How much frustration a ferromagnet on a bond-depleted face-centred cubic lattice survives, J = (−1, J₂, −0.5)

Spins 1/2 sit on an infinite face-centred cubic lattice with 1/6 of its bonds removed. Its 3D cell has three sites (A1 to A3), and A2(0,−1,0) is A2 shifted by (0,−1,0) cells. Each cell's 15 bonds form three symmetry classes:
class 1, J₁ = −1: A1–A2, A1–A2(0,−1,0), A1–A3(−1,0,1), A1–A3(0,−1,1), A2–A3, A2–A3(−1,0,0) (making a connected net)
class 2, J₂ > 0: A1–A1(1,0,0), A2–A2(1,−1,0), A3–A3(0,1,0) (making chains)
class 3, J₃ = −0.5: A1–A1(0,1,0), A1–A1(1,−1,0), A2–A2(1,0,0), A2–A2(0,1,0), A3–A3(1,0,0), A3–A3(1,−1,0) (making sheets)
H = Σ J Sᵢ·Sⱼ counts each bond once, with ħ = 1. Bound J₂*, the largest J₂ at which the fully polarized state is a ground state.

Bounds are rounded outwards (lower ones down, upper ones up), and a tiny safety margin can shift even round values. Gaps and percentages come from the printed bounds.

Let p₁, p₂, p₃ average the singlet projector Π = 1/4 − S·S by class. A cell's energy exceeds the polarized state's by 6p₁ − 3J₂p₂ + 3p₃. Three spins obey aΠ₁₂ + bΠ₂₃ ≥ Π₁₃/(1/a + 1/b) for a, b > 0, like conductances in series. The path A1–A1(1,−1,0)–A1(1,0,0) spans a class-2 bond. Sharing each ferromagnetic coupling among that path's symmetry copies gives 1/2 to each of its two class-3 bonds. So J₂* ≥ 1/(2 × 2) = 1/4.

To test a magnon, tilt the spins by small angles proportional to u = 0, 1, 1 on A1, A2, A3, changing sign with each step along the second axis. A bond's Π is then proportional to (Δu)², and by class Σ(Δu)² is 4 × 1² = 4, 2 × 2² = 8 and 2 × 2² = 8. So J₂* ≤ (4 + 0.5 × 8)/8 = 1.

Each of these optimized states lies below the polarized one for J₂ over its entry, by interval arithmetic.
state | J₂* ≤
two magnons over 3000 nearby relative positions, with Bloch phases (0°, 0°, 180°) per cell | 0.975
twelve unentangled spins, repeated by (2,0,0) (0,2,0) (0,0,1), with p₂ = 0.50 | 1.001
one 12-site cluster, repeated by (2,0,0) (1,0,−1) (0,2,0), with p₂ = 0.57 | 0.906
one 12-site cluster joined by three 4-site gates, repeated by (2,0,0) (1,0,−1) (0,2,0), with p₂ = 0.63 | 0.849
A search for compact bound states of three or four magnons found none that beats one magnon.

Spread the coefficients of 6p₁ − 3J₂p₂ + 3p₃ over a cluster to make an operator W, perhaps with added terms whose weights cancel over equivalent places. If W ≥ 0, then summing its symmetry copies shows that no state lies below the polarized one, so J₂* ≥ J₂. Here are six of 50 clusters tried with tuned weights, each the best trade-off of bound and simplicity in its size range, except V, picked as a weaker contrast:
I, a triangle with three of its 20 neighbours: A1, A2, A1(0,1,0), A1(−1,1,0), A2(−1,0,0), A2(0,−1,0)
II, a triangle with five of its 20 neighbours: A1, A2, A1(0,1,0), A1(−1,1,0), A2(−1,0,0), A2(−1,1,0), A2(0,−1,0), A2(0,1,0)
III, a class-1 bond with nine of its 16 neighbours: A1, A2, A1(0,1,0), A1(1,0,0), A2(0,−1,0), A2(1,−1,0), A1(1,−1,0), A2(−1,0,0), A1(−1,1,0), A1(−1,0,0), A1(0,−1,0)
IV, a class-3 bond with ten of its 15 neighbours and one further site: A1, A1(0,1,0), A1(−1,1,0), A1(1,0,0), A3(−1,0,1), A3(0,0,1), A3(0,−1,1), A1(1,−1,0), A3(−1,1,1), A1(−1,2,0), A1(−1,0,0), A1(0,−1,0), A3(−1,−1,1)
V, a class-2 bond with eleven of its 16 neighbours: A1, A1(1,0,0), A1(2,0,0), A1(0,1,0), A1(1,−1,0), A2, A3(0,−1,1), A3(0,0,1), A2(1,−1,0), A2(0,−1,0), A3(−1,0,1), A1(1,1,0), A1(2,−1,0)
VI, a triangle with eleven of its 20 neighbours: A1, A2, A1(0,1,0), A1(−1,1,0), A2(−1,0,0), A2(−1,1,0), A2(0,−1,0), A2(0,1,0), A1(−1,0,0), A1(0,−1,0), A1(1,0,0), A1(1,−1,0), A2(1,−1,0), A2(1,0,0)
The table has the best J₂ at which a search by Newton's method certified each, to 0.001, with the number of free weights in brackets.
cluster | sites | equal weights | tuned weights | added pair terms | added four-site terms | gap relative to 0.849 | seconds
I | 6 | 0.374 | 0.484 (7) | none free | none free | 43% | 0.3
II | 8 | 0.351 | 0.522 (13) | 0.532 (17) | 0.541 (45) | 36% | 1
III | 11 | 0.399 | 0.573 (22) | 0.633 (41) | not run | 25% | 15
IV | 13 | 0.402 | 0.597 (28) | 0.642 (59) | not run | 24% | 53
V | 13 | 0.250 | 0.515 (12) | 0.618 (24) | not run | 27% | 18
VI | 14 | 0.394 | 0.607 (32) | 0.650 (72) | not run | 23% | 67

At J₂ = 0.52, number the sites of II from 1 to 8 and share out these weights evenly:
Π, class 1, total 6: 1.1 over 1–2; 0.96 over 1–7; 0.69 over 2–3; 0.5 over 3–8; 1.42 over 4–5; 1.33 over 4–6
Π, class 2, total −1.56: −0.46 over 2–6; −0.71 over 3–4; −0.39 over 5–7
Π, class 3, total 3: 0.42 over 1–3; 1.4 over 1–4; 0.7 over 2–5; −0.13 over 2–7; 0.18 over 2–8; −0.04 over 5–6; 0.47 over 6–8
Interval Cholesky factorization proves W ≥ 0.0062 outside the polarized multiplet, where it vanishes, so J₂* ≥ 0.52. The table's 0.522 comes from a separate certificate at that J₂, with the weights tuned to seven decimals.

The best lower bound is the table's entry for VI with added pair terms, whose certificate isn't printed. So 0.650 ≤ J₂* ≤ 0.849. Cluster VI closes 67% of the distance from 0.25 to 0.849. The softest single magnon found would put the threshold at 1.000, which the state of one 12-site cluster joined by three 4-site gates proves too high by at least 0.151.